Ground-state bootstrap of coupled anharmonic modes

On the whole of ℝ², with ħ = 1, H = ½(p_x² + p_y²) + V and
  V = x² + x⁴ + 0.5y⁴ + x²y² − 0.1x³y.
Bound the ground energy E₀ on both sides.

Bounds, including derived ones, are rounded outwards (lower ones down, upper ones up). Widths and growth factors come from the printed numbers, and keep two significant digits.

The ground state is invariant under (x, y) → (−x, −y). The partial derivatives of V are
  V_x = 4x³ − 0.3x²y + 2xy² + 2x
  V_y = −0.1x³ + 2x²y + 2y³
Stationarity, ⟨[H, O]⟩ = 0, gives
  O = xp_x: ⟨p_x²⟩ = 4⟨x⁴⟩ − 0.3⟨x³y⟩ + 2⟨x²y²⟩ + 2⟨x²⟩
  O = yp_y: ⟨p_y²⟩ = −0.1⟨x³y⟩ + 2⟨x²y²⟩ + 2⟨y⁴⟩
  O = xp_y − yp_x: −0.1⟨x⁴⟩ − 2⟨x³y⟩ + 0.3⟨x²y²⟩ − 2⟨xy⟩ = 0
So E₀ = ⟨ε⟩, with ε = 3x⁴ − 0.3x³y + 3x²y² + 1.5y⁴ + 2x².

Every state has ⟨O†O⟩ ≥ 0, and the ground state also has ⟨O†[H, O]⟩ ≥ 0, as O cannot lower its energy. For O = ∂_x + W, with a polynomial W, these are ⟨P⟩ ≥ 0 and ⟨N⟩ ≥ 0, where
  P = xV_x + W² − W_x, N = ½V_xx − 2WV_x + 0.5|∇W|², and likewise in the other variables.

From below:
  O = ∂_x + 2x: P₁ = 4x⁴ − 0.3x³y + 2x²y² + 6x² − 2
  O = ∂_y + 1.2y: P₂ = −0.1x³y + 2x²y² + 2y⁴ + 1.44y² − 1.2
  ε − 0.5P₁ − 0.5P₂ = x⁴ − 0.1x³y + x²y² + 0.5y⁴ − x² − 0.72y² + 1.6
This equals 1.28 + vᵀGv, where the positive pivots of G's Gaussian elimination show that it is a sum of squares:
  v = (y², xy, x², 1), G = [0.5, 0, 0.47, −0.36; 0, 0.06, −0.05, 0; 0.47, −0.05, 1, −0.5; −0.36, 0, −0.5, 0.32], pivots ≈ 0.50, 0.060, 0.52, 0.010
Hence E₀ ≥ 1.28.

From above:
  O = ∂_x + 2.6x: N₃ = −20.8x⁴ + 1.56x³y − 10.4x²y² − 4.4x² − 0.3xy + y² + 4.38
  O = ∂_y + 2y: N₄ = 0.4x³y − 8x²y² − 8y⁴ + x² + 3y² + 2
  −ε − 0.2N₃ − 0.3N₄ = 1.16x⁴ − 0.132x³y + 1.48x²y² + 0.9y⁴ − 1.42x² + 0.06xy − 1.1y² − 1.476
This equals −1.95 + vᵀGv:
  v = (y², xy, x², 1), G = [0.9, 0, 0.73, −0.55; 0, 0.02, −0.066, 0.03; 0.73, −0.066, 1.16, −0.71; −0.55, 0.03, −0.71, 0.474], pivots ≈ 0.90, 0.020, 0.35, 0.015
Hence E₀ ≤ 1.95.

Give weight 1 to x and y and weight 2 to each momentum. Both conditions, for all O up to a total weight, and stationarity, for products of two such O, form a semidefinite program in the moments. Its least and greatest ⟨H⟩ bound E₀, and its duals are checked exactly. The width between the bounds is relative to the zero-point energy, E₀ − min V ≈ 1.53.

constraints | free moments | lower | upper | width | seconds
⟨V⟩ with position moments only | 8 | −0.0001 | none | — | 0.01
weight 2, without ⟨O†[H, O]⟩ ≥ 0 | 7 | 1.30 | none | — | 0.01
weight 2 (8 operators) | 7 | 1.30 | 1.88 | 0.38 | 0.03
weight 3 (16 operators) | 15 | 1.5317 | 1.557 | 0.017 | 0.04
weight 4 (30 operators) | 24 | 1.5333197 | 1.53360 | 1.8×10⁻⁴ | 0.1
weight 5 (50 operators) | 39 | 1.53332684 | 1.53332711 | 1.8×10⁻⁷ | 0.5

Trial states give E₀ ≤ 1.5354 (Hartree product) and E₀ ≤ 1.53332686 (44 oscillator states a variable). The bootstrap's upper bound passes the first at weight 4.

With constraints left out at weight 4, each bound's distance from the opposite end of the best interval, [1.53332684, 1.53332686], grows by the factor in brackets:

restriction | lower | upper
momenta appear in no product | 1.5279 (×760) | 1.88 (×1300)
no product of two momenta | 1.533272 (×7.7) | 1.53363 (×1.1)
no O above weight 2 mixes variables | 1.5299 (×480) | 1.5433 (×37)
⟨O†O⟩ only to weight 3 | 1.5319 (×200) | 1.5388 (×20)
no O of weight 4 acts on y | 1.5322 (×160) | 1.551 (×65)

The same constraints bound other means. The further columns are uncertified.

mean of | certified at weight 4 | a loose optimum at weight 2, without ⟨O†[H, O]⟩ ≥ 0 | Hartree product state
x² | [0.22137, 0.22153] | 0.2542 | 0.22
y² | [0.33503, 0.33562] | 0.43 | 0.33
xy | [0.002077, 0.002144] | 0.0018 | 0 within 10⁻⁴
x⁴ | [0.13860, 0.13876] | 0.06568 | 0.14
p_x² | [1.13817, 1.13846] | 0.98 | 1.14

The loose optimum has ⟨x⁴⟩/⟨x²⟩² = 1.02, while the true ratio is in [2.824, 2.832]. O = 0.02x + y − 0.04x²y has zero mean, ⟨O[H, O]⟩ ≤ 0.4917 and ⟨O²⟩ ≥ 0.3296, so E₁ − E₀ ≤ 1.492 (diagonalization gives 1.480). The variance of x is at least 0.221, so the dipole sum rule makes its polarizability at least 4 × 0.221² ≥ 0.195.